Lowest level of a quantum-well structure with 500 meV barriers

In this cross-section the outer rectangles reach to infinity. The inner columns are 4 and 6 nm wide, and the inner rows, from the top, 6 and 8 nm high.

  1   [2]   3    4
 [5]  [6]   7    8
  9  [10] [11]  12
 13  [14]  15   16

Brackets mark the well material, with V = 0 and effective mass m = 0.04. Elsewhere V = 500 meV and m = 0.08. Bound the lowest level E of −∇·c∇ + V in the plane, where c = (38.1/m) meV·nm², and its binding energy below the continuum of the quantum wells. Then bound the probabilities of some well-occupied rectangles.

Bounds, including those on the binding energy and probabilities, are rounded outwards (lower ones down, upper ones up). Gaps, binding energies and the probabilities' ranges come from the printed bounds.

In meV and nm, c = 952.5 in the well and 476.3 outside. Motion along any one column or row costs at least that line's one-dimensional lowest level ε.

line | well widths | ε ≥
column 1, 5, 9, 13 | 6 nm | 97.8
column 2, 6, 10, 14 | unbounded | 0
column 3, 7, 11, 15 | 8 nm | 67.1
column 4, 8, 12, 16 | no well | 500
row 1, 2, 3, 4 | 4 nm | 156
row 5, 6, 7, 8 | unbounded | 0
row 9, 10, 11, 12 | 10 nm | 49
row 13, 14, 15, 16 | 4 nm | 156

The outermost lines put the continuum's edge between 97.868 and 97.869. With ε as the potential along the other axis, and the smaller c throughout, the adiabatic bound is E ≥ 51.9 by columns and 35.8 by rows. Hard walls around a 10×8 nm rectangle give E ≤ 952.5×41π²/1600 ≤ 240.9, too high to show binding.

Hersch's method gives each shared border its own number p, and adds p∫ψ² over that border to the energy on one side and −p∫ψ² on the other, which changes nothing in total. Each rectangle then separates into intervals with these Robin coefficients at their ends (c∂ψ/∂n + pψ = 0), and E is at least the lowest rectangle's level. The table gives each interval's two coefficients and its ground state, with rounded constants and coordinates measured within the rectangle, and adds up the exact levels, each rounded down.

rectangle | x ends: ground state | y ends: ground state | level ≥
1 | (open, −150): exp(0.315x) | (−410, open): exp(−0.861y) | 500 − 47.3 − 353.0 = 99.7
2 | (150, 440): cos(0.342x − 0.43) | (−160, open): exp(−0.168y) | 111.1 − 26.9 = 84.2
3 | (−440, 440): exp(−0.924x) | (−10, open): exp(−0.0210y) | 500 − 406.6 − 0.3 = 93.1
4 | (−440, open): exp(−0.924x) | (−40, open): exp(−0.0840y) | 500 − 406.6 − 3.4 = 90.0
5 | (open, −60): exp(0.0630x) | (330, 410): cos(0.302y − 0.85) | −3.8 + 86.9 = 83.1
6 | (60, 320): cos(0.277x − 0.22) | (−40, 160): sin(0.105(6−y) + 0.56) | 72.8 + 10.5 = 83.3
7 | (−320, 70): cosh(0.672(6−x) + 0.22) | (−310, 10): cosh(0.651(6−y) + 0.032) | 500 − 215.2 − 202.1 = 82.7
8 | (−70, open): exp(−0.147x) | (−440, 40): cosh(0.924(6−y) + 0.091) | 500 − 10.3 − 406.6 = 83.1
9 | (open, −290): exp(0.609x) | (0, −330): cosh(0.693y) | 500 − 176.6 − 228.7 = 94.7
10 | (290, 40): cos(0.258x − 0.87) | (200, 40): cos(0.152y − 0.94) | 63.1 + 21.9 = 85.0
11 | (−40, 460): sin(0.165(6−x) + 0.33) | (390, 310): sin(0.245y + 0.54) | 26.0 + 57.0 = 83.0
12 | (−460, open): exp(−0.966x) | (410, 440): sin(0.309(8−y) + 0.32) | 500 − 444.4 + 45.5 = 101.1
13 | (open, −440): exp(0.924x) | (open, 0): 1 | 500 − 406.6 = 93.4
14 | (440, 210): cos(0.363x − 0.91) | (open, −200): exp(0.210y) | 125.3 − 42.0 = 83.3
15 | (−210, 150): cosh(0.442(6−x) + 0.89) | (open, −390): exp(0.819y) | 500 − 93.0 − 319.4 = 87.6
16 | (−150, open): exp(−0.315x) | (open, −410): exp(0.861y) | 500 − 47.3 − 353.0 = 99.7

Hence E ≥ 82.7, set by rectangle 7. Subdividing tightens this. Each row below uses the optimal p on its grid for the lower bound, and Rayleigh–Ritz with piecewise biquadratic functions for the upper one. Those end in exponential tails.

parts per inner side | per open side | numbers p | lower | upper | gap/binding | time
1 | 1 | 24 | 84.2 | 113.4 | 594% | 7 ms
2 | 2 | 112 | 90.59 | 94.44 | 78% | 20 ms
4 | 4 | 480 | 92.22 | 93.09 | 18% | 60 ms
8 | 8 | 1984 | 92.75 | 92.97 | 4.5% | 0.3 s
16 | 17 | 8580 | 92.898 | 92.952 | 1.1% | 2.7 s

It binds by 4.916 to 4.971 meV (the table divides by the first), where the adiabatic bound allows 46.0 and the certificate 15.2.

Add a potential ±v where the ground state has probability P. As a trial state it gives E(±v) ≤ E ± vP, so with E ≤ 92.952, Hersch's lower bounds on E(+v) and E(−v) confine P.

place | v | E(+v) ≥ | E(−v) ≥ | proved range of P | best trial state
5 | 5 | 93.957 | 91.035 | 20.1% to 38.4% | 28.5%
11 | 5 | 93.888 | 91.423 | 18.7% to 30.6% | 24.5%
10 | 5 | 93.816 | 91.583 | 17.2% to 27.4% | 22.3%
6 | 5 | 93.414 | 92.046 | 9.2% to 18.2% | 13.6%
the barrier | 5 | 93.091 | 92.410 | 2.7% to 10.9% | 6.9%